The first gap of a non-separable two-dimensional optical lattice, without searching the zone

An atom in the infinite continuum has H = −(∂x² + 2∂y²) + V, of period 2π in each coordinate, with

V = −2 C₁ − 3 C₂ + 0.8 C₃ − 2.5 C₄
C₁ = cos x
C₂ = cos y
C₃ = cos 2x
C₄ = cos x cos y

All quantities are dimensionless, and Eₙ(k) is the nth Bloch level. Bound Δ = min E₂(k) − max E₁(k).

Bounds are rounded outwards (lower ones down, upper ones up). Percentages and bounds on Δ come from the printed numbers.

First compare with separable potentials. For factors in [−1, 1], a product falls short of 1 by at most the sum of their shortfalls, and is at most the mean of their squares. Both bounds are exact at the origin:

−1 + cos x + cos y ≤ C₄ ≤ 1/2 + (1/4) cos 2x + (1/4) cos 2y
V ≥ V₋ = −1.25 − 2 cos x + 0.175 cos 2x − 3 cos y − 0.625 cos 2y
V ≤ V₊ = 2.5 − 4.5 cos x + 0.8 cos 2x − 5.5 cos y

Their bands are sums of one-dimensional bands, whose edges are periodic or antiperiodic levels. Leaving out the constants:

axis | V₋: band 1 starts above | V₋: band 2 starts above | V₊: band 1 ends below
x | −1.017 | 0.512 | −2.713
y | −1.602 | 1.455 | −3.286

So E₁ ≤ 2.5 − 2.713 − 3.286 = −3.499 and, exciting along x, E₂ ≥ −1.25 + 0.512 − 1.602 = −2.34. That proves Δ ≥ 1.159.

Next put walls at x, y = ±π. Every Bloch state is allowed by free (Neumann) walls, and every state within hard (Dirichlet) walls obeys any Bloch condition. So at all k, E₂ is at least the second free level N₂, and E₁ at most the first hard level D₁. The box's states separate by parity. Term by term V ≥ −(2×1 + 3×1 + 0.8×1 + 2.5×1) = −8.3, and subdividing the cell proves V ≥ v = −6.71.

The factor cosⁿ(x/2) vanishes on the walls, and has ⟨−∂x²⟩ = n²/(8n − 4) and ⟨cos hx⟩ = n!²/[(n − h)!(n + h)!]. The product with n = 3 and 4 has kinetic energy 9/20 + 8/7, and ⟨C₁⟩ = 3/4, ⟨C₂⟩ = 4/5, ⟨C₃⟩ = 3/10 and ⟨C₄⟩ = 3/5. So D₁ ≤ −3.567, which with the bound from V₋ gives Δ ≥ 1.227.

N₂ is the least of the second all-even free level and the other parities' lowest ones.

In large bases of sines and cosines, Ritz's method and a Schur complement, with V ≥ −6.71 on the omitted functions, give:

walls | first function | its energy | lowest level | second level
free | 1 | 0 | [−3.629, −3.628] | [0.299, 0.300]
free | sin(y/2) | 2 | [0.103, 0.104] | –
free | sin(x/2) | 1.25 | [−1.71507, −1.71506] | –
free | sin(x/2) sin(y/2) | 2.625 | [1.410, 1.411] | –
hard | cos(x/2) cos(y/2) | −2.375 | [−3.62229, −3.62228] | –

So N₂ ≥ −1.71507, from the sin(x/2) level, D₁ ≤ −3.62228, and Δ ≥ 1.90721. Conversely, E₂ ≤ −1.71506 at k = (1/2, 0) and E₁ ≥ −3.62229 at (1/2, 1/2), so Δ ≤ 1.90723. Reflected in the walls, a box's states are Bloch states, and here the walls lose nothing within the precision. Smaller bases, with at least one function for each level, fall short of that upper bound on Δ as follows.

kinetic energy up to | free functions | N₂ ≥ | D₁ ≤ | Δ ≥ | relative shortfall | time
1 | 5 | −5.26 | −2.37 | −2.89 | 252% | 8 ms
2.5 | 9 | −4.19 | −2.37 | −1.82 | 195% | 15 ms
5 | 16 | −2.53 | −3.43 | 0.90 | 53% | 23 ms
10 | 28 | −1.84 | −3.57 | 1.73 | 9.3% | 22 ms
20 | 51 | −1.7162 | −3.6215 | 1.9053 | 0.10% | 16 ms
40 | 98 | −1.71507 | −3.62227 | 1.90720 | 0.0016% | 10 ms

Moving one pair of walls to 0 and 2π gives N₂ ≥ −3.629 and D₁ ≤ −1.701 for x; N₂ ≥ −3.624 and D₁ ≤ 0.111 for y. Each of these fails to separate the bands.